From DQG towards DQG+T1+T2, one inequality at a time: doublet AlP⁺, (5e, 7o)

The bond length is set to 2.18 Å. H is the Coulomb Hamiltonian of 5 electrons in the 7 natural orbitals of a ²A₂ CASSCF/cc-pVTZ solution, with 11 inner orbitals (7 a₁, 2 b₁, 2 b₂) kept full. This finite model is defined by its integrals in double precision, and its lower bounds say nothing about the continuum.

Orbitals (C2v labels; main atomic weights; outer means beyond the valence shells):
1 (a₁): σ on P; P 3s 48%, P 3p 36%
2 (a₁): σ on Al; Al 3s 46%, Al 3p 41%
3 (b₁), 4 (b₂): P 3pπ
5 (a₁): partly outer σ
6 (b₁), 7 (b₂): outer P dπ

The determinant Φ with occupations |2120000⟩ and unpaired spins up lies at −582.3008 hartree. E is H's lowest doublet eigenvalue, in millihartree (mEh) from there, and −E will be called the correlation energy. Starting from the DQG lower bound, how much does each short violated inequality of type T1 or T2 buy?

Energy bounds are rounded outwards (lower ones down, upper ones up). The gaps and percentages that follow come from the printed numbers.

⟨H⟩ is linear in the one- and two-electron density matrices (the moments), so its minimum under conditions that every state obeys is a lower bound, here certified in interval arithmetic. The minimizing moments are called the optimum. With annihilators a, occupations n = a†a and their total N, ⟨B†B⟩ ≥ 0 for any linear combination B of monomials aa (D), a†a† (Q) or a†a (G). For aaa (T1) or a†aa (T2), the three-electron terms cancel in ⟨B†B + BB†⟩ ≥ 0. With S_z = S = 1/2, the sum rules are ⟨X(N↑ − 3)⟩ = ⟨X(N↓ − 2)⟩ = ⟨XS₊⟩ = 0 for X = 1 or a†a.

Full CI (116 ²A₂ functions) gives a state Ψ with the leading weights |2111000⟩ 0.960, |1111100⟩ 0.012, |0111200⟩ 0.0048, |0111020⟩ 0.0035, |0111002⟩ 0.0035, |0121010⟩ 0.0028 and occupations 1.943, 1.000, 0.998, 0.998, 0.029, 0.016, 0.016. By symmetry Φ has no weight in it, so the correlation energy here includes a change of configuration. Ψ proves E ≤ −96.029 and is numerically exact, so a lower bound's gap to that is its own slack. DQG gives E ≥ −105.39, a gap of 9.7% of the correlation energy, and DQG+T1+T2 gives E ≥ −96.412 (0.40%, in 4.5 s). Each step below finds a few monomials that expose a violation in the last optimum, imposes the condition on all their combinations (a small block of its matrix), and minimizes again. Progress is given as a share of the way from DQG to DQG+T1+T2. Moments are uncertified, and those of the DQG optimum include the occupations 1.929, 0.983, 1.005, 1.005, 0.031, 0.024, 0.024.

Step 1. The optimum violates T2 on orbitals 1 [σ on P] and 2 [σ on Al]. Take B₁ = n₁↑a₂↑, B₂ = n₁↓a₂↑ and B₃ = a†₁↓a₂↓a₁↑ (braces are anticommutators).
rounded mean of | Ψ | DQG
{B₁†, B₁} = n₁↑n₂↑ + n₁↑(1−n₂↑) = n₁↑ | 0.972 | 0.965
{B₂†, B₂} = n₁↓n₂↑ + n₁↓(1−n₂↑) | 0.971 | 0.964
{B₃†, B₃} = n₁↑(1−n₁↓)n₂↓ + (1−n₁↑)n₁↓(1−n₂↓) | 0.013 | 0.011
{B₁†, B₂} = n₁↑n₁↓n₂↑ + n₁↑n₁↓(1−n₂↑) = n₁↑n₁↓ | 0.962 | 0.961
{B₁†, B₃} = −a†₁↓a₂↓a₁↑a†₁↑a†₂↑a₁↑ = a†₁↓a†₂↑a₂↓a₁↑ | −0.003 | −0.013
{B₂†, B₃} = −a†₁↓a†₂↑a₁↓a†₁↓a₂↓a₁↑ = −a†₁↓a†₂↑a₂↓a₁↑ | 0.003 | 0.013
For B = B₁ − B₂ + B₃, the last column gives ⟨B†B + BB†⟩ = 0.965 + 0.964 + 0.011 − 2×0.961 − 2×0.013 − 2×0.013 = −0.034, against 0.020 in Ψ. Then E ≥ −105.17, up by 0.22, and 2.5% of the way.

Step 2. The optimum violates T2 on orbitals 1 [σ on P] and 2 [σ on Al]. For B = a†₁↓a₂↑a₁↑, {B†, B} = n₁↑(1−n₁↓)n₂↑ + (1−n₁↑)n₁↓(1−n₂↑) = n₁↓ − n₁↑n₁↓ + n₁↑n₂↑ − n₁↓n₂↑ has the mean 0.007 in Ψ, but −0.008 in that optimum. Then E ≥ −105.06, up by 0.11, and 3.7% of the way.

Step 3. The optimum violates T1 on orbitals 3, 4 [P 3pπ] and 6 [outer P dπ]. Take B₁ = a₆↑a₄↓a₄↑ and B₂ = a₆↑a₃↓a₃↑.
rounded mean of | Ψ | after step 2
{B₁†, B₁} = n₄↑n₄↓n₆↑ + (1−n₄↑)(1−n₄↓)(1−n₆↑) = 1 − n₄↑ − n₄↓ − n₆↑ + n₄↑n₄↓ + n₄↑n₆↑ + n₄↓n₆↑ | 0.0036 | 0.0044
{B₂†, B₂} = n₃↑n₃↓n₆↑ + (1−n₃↑)(1−n₃↓)(1−n₆↑) | 0.0033 | −0.0002
{B₁†, B₂} = [n₆↑ + (1−n₆↑)]a†₄↑a†₄↓a₃↓a₃↑ = a†₄↑a†₄↓a₃↓a₃↑ | 0.0000 | −0.0061
The last column's −0.0002 for B₂ is already impossible, and the cross term makes it worse. For B = B₁ + B₂, ⟨B†B + BB†⟩ = 0.0044 − 0.0002 − 2×0.0061 = −0.0080, against 0.0069 in Ψ. Then E ≥ −104.94, up by 0.12, and 5.0% of the way.

Step 4. The optimum violates T1 on orbitals 1 [σ on P], 4 [P 3pπ] and 7 [outer P dπ]. Take B₁ = a₄↑a₁↓a₁↑ and B₂ = a₇↑a₄↓a₄↑.
rounded mean of | Ψ | after step 3
{B₁†, B₁} = n₁↑n₁↓n₄↑ + (1−n₁↑)(1−n₁↓)(1−n₄↑) = 1 − n₁↑ − n₁↓ − n₄↑ + n₁↑n₁↓ + n₁↑n₄↑ + n₁↓n₄↑ | 0.8028 | 0.8133
{B₂†, B₂} = n₄↑n₄↓n₇↑ + (1−n₄↑)(1−n₄↓)(1−n₇↑) | 0.0033 | −0.0001
{B₁†, B₂} = [n₄↑ + (1−n₄↑)]a†₁↑a†₁↓a₇↑a₄↓ = a†₁↑a†₁↓a₇↑a₄↓ | −0.0438 | −0.0556
The last column's −0.0001 for B₂ is already impossible, and the cross term makes it worse. For B = B₁ + 9B₂, ⟨B†B + BB†⟩ = 0.8133 − 81×0.0001 − 18×0.0556 = −0.1956, against 0.2817 in Ψ. Then E ≥ −104.92, up by 0.02, and 5.2% of the way.

Step 5. The optimum violates T2 on orbitals 1 [σ on P], 2 [σ on Al] and 5 [partly outer σ]. Take B₁ = a†₂↓a₂↑a₁↑ and B₂ = a†₁↓a₅↑a₁↑.
rounded mean of | Ψ | after step 4
{B₁†, B₁} = n₁↑n₂↑(1−n₂↓) + (1−n₁↑)(1−n₂↑)n₂↓ = n₂↓ + n₁↑n₂↑ − n₁↑n₂↓ − n₂↑n₂↓ | 0.338 | 0.332
{B₂†, B₂} = n₁↑(1−n₁↓)n₅↑ + (1−n₁↑)n₁↓(1−n₅↑) | 0.009 | 0.001
{B₁†, B₂} = −[n₁↑ + (1−n₁↑)]a†₁↓a†₂↑a₅↑a₂↓ = −a†₁↓a†₂↑a₅↑a₂↓ | −0.038 | −0.041
In the last column the cross term's size exceeds the Cauchy–Schwarz limit √(0.332×0.001) = 0.018. For B = B₁ + 6B₂, ⟨B†B + BB†⟩ = 0.332 + 36×0.001 − 12×0.041 = −0.124, against 0.206 in Ψ. Then E ≥ −104.81, up by 0.11, and 6.5% of the way.

Step 6. The optimum violates T2 on orbitals 1 [σ on P], 2 [σ on Al] and 5 [partly outer σ]. Take B₁ = a†₅↑a₂↓a₁↓ and B₂ = a†₁↑a₂↓a₁↓.
rounded mean of | Ψ | after step 5
{B₁†, B₁} = n₁↓n₂↓(1−n₅↑) + (1−n₁↓)(1−n₂↓)n₅↑ = n₅↑ + n₁↓n₂↓ − n₁↓n₅↑ − n₂↓n₅↑ | 0.644 | 0.633
{B₂†, B₂} = (1−n₁↑)n₁↓n₂↓ + n₁↑(1−n₁↓)(1−n₂↓) | 0.007 | −0.001
{B₁†, B₂} = −[n₁↓n₂↓ − (1−n₁↓)(1−n₂↓)]a†₁↑a₅↑ = (1 − n₁↓ − n₂↓)a†₁↑a₅↑ | −0.036 | −0.042
The last column's −0.001 for B₂ is already impossible, and the cross term makes it worse. For B = B₁ + 9B₂, ⟨B†B + BB†⟩ = 0.633 − 81×0.001 − 18×0.042 = −0.204, against 0.563 in Ψ. Then E ≥ −104.71, up by 0.10, and 7.6% of the way.

Step 7. The optimum violates T2 on orbitals 3, 4 [P 3pπ] and 6, 7 [outer P dπ]. Take B₁ = a†₆↓a₄↑a₃↑ and B₂ = a†₆↓a₇↑a₆↑.
rounded mean of | Ψ | after step 6
{B₁†, B₁} = n₃↑n₄↑(1−n₆↓) + (1−n₃↑)(1−n₄↑)n₆↓ = n₆↓ + n₃↑n₄↑ − n₃↑n₆↓ − n₄↑n₆↓ | 0.6583 | 0.6554
{B₂†, B₂} = n₆↑(1−n₆↓)n₇↑ + (1−n₆↑)n₆↓(1−n₇↑) | 0.0019 | 0.0020
{B₁†, B₂} = [(1−n₆↓) + n₆↓]a†₃↑a†₄↑a₇↑a₆↑ = a†₃↑a†₄↑a₇↑a₆↑ | −0.0263 | −0.0541
In the last column the cross term's size exceeds the Cauchy–Schwarz limit √(0.6554×0.0020) = 0.0362. For B = B₁ + 9B₂, ⟨B†B + BB†⟩ = 0.6554 + 81×0.0020 − 18×0.0541 = −0.1564, against 0.3388 in Ψ. Then E ≥ −104.62, up by 0.09, and 8.6% of the way.

Step 8. The optimum violates T2 on orbitals 3 [P 3pπ] and 6 [outer P dπ]. For B = a†₆↓a₆↑a₃↑, {B†, B} = n₃↑n₆↑(1−n₆↓) + (1−n₃↑)(1−n₆↑)n₆↓ = n₆↓ + n₃↑n₆↑ − n₃↑n₆↓ − n₆↑n₆↓ has the mean 0.003 in Ψ, but −0.002 in that optimum. Then E ≥ −104.60, up by 0.02, and 8.8% of the way.

Some later steps, taken in the same way:
step | type | the block's lowest eigenvalue | E ≥ | of the way | gap over −E
10 | T2 | −0.0021 | −104.54 | 9.5% | 8.9%
15 | T1 | −0.0016 | −104.43 | 11% | 8.7%
20 | T2 | −0.0012 | −104.18 | 13% | 8.5%
30 | T2 | −0.0014 | −103.93 | 16% | 8.2%
40 | T2 | −0.0011 | −103.86 | 17% | 8.2%

At step 10, withdrawing the block of step 1, 2, 3, 4, 5, 6, 7 or 8 would cost 0.39, under 0.01, 0.10, 0.01, 0.09, 0.09, 0.06 or 0.02 mEh. After step 40, the whole matrices still have an eigenvalue of −0.0066 in T1 and −0.012 in T2.